Choosing moments to bound the energy of a C₂₂H₁₆ hydrocarbon with four hexagons in the Hubbard model

The molecule is C₂₂H₁₆, with the SMILES C=C1C=CC2=C3C(=C(C=CC4=CC=CC=C4)C=C2)C=CC=C13. Its 22 carbons, numbered in that order, have one π orbital each, and the 25 bonds are 1–2–…–16, 17–18, 19–20–21–22, 2–22, 5–18, 6–22, 7–19, 8–17 and 11–16. The Hamiltonian is H = −Σ tᵢⱼhᵢⱼ + U Σ nᵢ↑nᵢ↓, where hᵢⱼ = Σσ (c†ᵢσ cⱼσ + h.c.) hops along a bond. The hopping tᵢⱼ is 1.1 on 1–2, 3–4 and 9–10, 0.9 on 2–3, 2–22, 4–5, 8–9 and 10–11, and 1 on the other bonds, with U = 3.

E₀ is the lowest energy of this finite lattice model with 22 π electrons. Which of eight families of constraints raise a lower bound on it most cheaply?

Bounds are rounded outwards (lower ones down, upper ones up). Unless stated otherwise, gaps and percentages come from the printed numbers.

The Hückel levels are ±2.472, ±2.133, ±1.911, ±1.720, ±1.498, ±1.192, ±1.039, ±1 (twice), ±0.741 and ±0.335, so 22 free electrons close a shell below a gap of 0.670, at a total of −30.08. With the interaction, the best determinant found, which breaks spin symmetry with |n↑ − n↓| up to 0.75, gives E₀ ≤ −14.478, and a matrix-product state of bond dimension 200 gives E₀ ≤ −16.973. Their difference, 2.495, serves as the correlation energy.

A ground state makes the matrix ⟨A†B⟩ positive semidefinite for A, B in any list of operators, and has ⟨A†(Σnᵢ − 22)⟩ = 0, so the least ⟨H⟩ under these conditions is a lower bound. The first list has 1, cᵢσ, nᵢ, nᵢ↑nᵢ↓, cᵢ↑cᵢ↓, the spins Sᵢ and their adjoints. Averaging over spin rotations, particle–hole conjugation and the symmetry (12↔16, 13↔15) leaves 893 unknown moments, and the bound is −30.084, which up to rounding is no better than dropping the interaction. No state has the optimal moments found. They make atom 2 empty, single and double with probabilities p₀ = 0.000, p₁ = 1.000 and p₂ = 0.000, for which Cauchy–Schwarz limits √(⟨h₁₂⟩² + ⟨h₂₃⟩² + ⟨h₂,₂₂⟩²) to √(8p₁)(√p₀ + √p₂) = 0.00, yet they have √(1.667² + 0.792² + 0.724²) = 1.98.

At atom 2 the equations of motion are
  [c₂↑, H] = −1.1c₁↑ − 0.9c₃↑ − 0.9c₂₂↑ + 3n₂↓c₂↑,
  [n₂↓c₂↑, H] = 3n₂↓c₂↑ − 1.1(n₂↓c₁↑ − S⁻₂c₁↓ + c†₁↓c₂↑c₂↓) − 0.9(n₂↓c₃↑ − S⁻₂c₃↓ + c†₃↓c₂↑c₂↓) − 0.9(n₂↓c₂₂↑ − S⁻₂c₂₂↓ + c†₂₂↓c₂↑c₂↓).
They suggest some of these eight candidates, each taken together with adjoints, spin-rotated images and i ↔ j:
- Hubbard operators: nᵢ↓cᵢ↑ on the 22 atoms
- bond hops: c†ᵢσ cⱼσ′ on the 25 bonds
- spin-dressed electrons: Sᶻᵢcⱼ↑ + S⁻ᵢcⱼ↓ on the 25 bonds
- charge-dressed electrons: nᵢcⱼ↑ on the 25 bonds
- exchange operators: Sᵢ·Sⱼ on the 25 bonds
- spin-dressed Hubbard operators: Sᶻᵢ(nⱼ↓ − ½)cⱼ↑ + S⁻ᵢ(nⱼ↑ − ½)cⱼ↓ on the 25 bonds
- two-site density matrices: ρ ⪰ 0 on the 25 bonds
- three-site density matrices: ρ ⪰ 0 on the 35 connected triples

Each round tries every candidate left. The table gives the share of the remaining gap that it closes, and in brackets the moments that it adds. Of those that close at least 2% and a third of the round's largest share, the best per added moment is kept. A row ends when its family is kept, and too large means over 3500 moments. We stop after four rounds. Figures for sets whose bounds aren't printed use unrounded values.

candidate | round 1 | round 2 | round 3 | round 4
Hubbard operators | 88% (283) | 82% (261)
bond hops | 80% (1318) | 71% (1318) | 0.2% (1318) | too large
spin-dressed electrons | 0% (865) | 39% (843) | 52% (1245)
charge-dressed electrons | 58% (865) | 39% (843) | 21% (1245) | too large
exchange operators | 0% (639) | 0% (639) | 0% (639) | 0% (639)
spin-dressed Hubbard operators | 0% (927) | 13% (905) | 25% (1245) | too large
two-site density matrices | 32% (22)
three-site density matrices | 68% (1148) | 53% (1126) | 13% (1064) | 15% (908)

round | added | moments | largest block | seconds for the kept set | E₀ ≥ | gap/correlation energy
1 | two-site density matrices | 915 | 21 | 1.4 | −25.852 | 356%
2 | Hubbard operators | 1176 | 40 | 1.6 | −18.530 | 62%
3 | spin-dressed electrons | 2421 | 84 | 8.2 | −17.715 | 30%
4 | three-site density matrices | 3329 | 84 | 27 | −17.607 | 25%

The spin-dressed electrons work together with the two-site density matrices: they raise the bound by under 0.001 in round 1, but by 3.472 in round 2. Once the Hubbard operators are in, the gain from bond hops falls from 6.306 to 0.003. Leaving one family out of the final set multiplies its gap by 1.00 (two-site density matrices), 2.9 (Hubbard operators), 2.1 (spin-dressed electrons) and 1.17 (three-site density matrices).

Here are some uncertified moments of the optima found, beside the symmetry-averaged trial state's. Spin correlations are left out where the energy needn't fix them yet.

moment | round 1 | round 2 | round 4 | trial state
⟨n₁↑n₁↓⟩ | 0.054 | 0.079 | 0.101 | 0.112
⟨n₂↑n₂↓⟩ | 0.054 | 0.137 | 0.147 | 0.148
⟨n₃↑n₃↓⟩ | 0.062 | 0.113 | 0.129 | 0.134
⟨n₄↑n₄↓⟩ | 0.062 | 0.116 | 0.131 | 0.135
⟨n₅↑n₅↓⟩ | 0.048 | 0.128 | 0.148 | 0.159
⟨n₆↑n₆↓⟩ | 0.039 | 0.133 | 0.154 | 0.168
⟨n₇↑n₇↓⟩ | 0.050 | 0.134 | 0.153 | 0.167
⟨h₁₂⟩ | 1.238 | 1.331 | 1.375 | 1.461
⟨h₂₃⟩ | 1.228 | 0.827 | 0.754 | 0.658
⟨h₂,₂₂⟩ | 0.925 | 0.758 | 0.709 | 0.638
⟨h₃₄⟩ | 1.322 | 1.356 | 1.433 | 1.500
⟨h₄₅⟩ | 1.162 | 0.864 | 0.794 | 0.680
⟨h₅₆⟩ | 1.005 | 0.943 | 0.963 | 0.959
⟨h₅,₁₈⟩ | 1.175 | 1.042 | 1.091 | 1.162
⟨S₁·S₂⟩ | – | – | −0.415 | −0.449
⟨S₂·S₃⟩ | – | – | −0.137 | −0.095
⟨S₂·S₂₂⟩ | – | – | −0.112 | −0.083
⟨S₃·S₄⟩ | – | – | −0.423 | −0.458
⟨S₄·S₅⟩ | – | – | −0.152 | −0.097
⟨S₅·S₆⟩ | – | – | −0.192 | −0.172

With the multipliers checked in interval arithmetic, the families kept give −17.607 ≤ E₀ ≤ −16.973.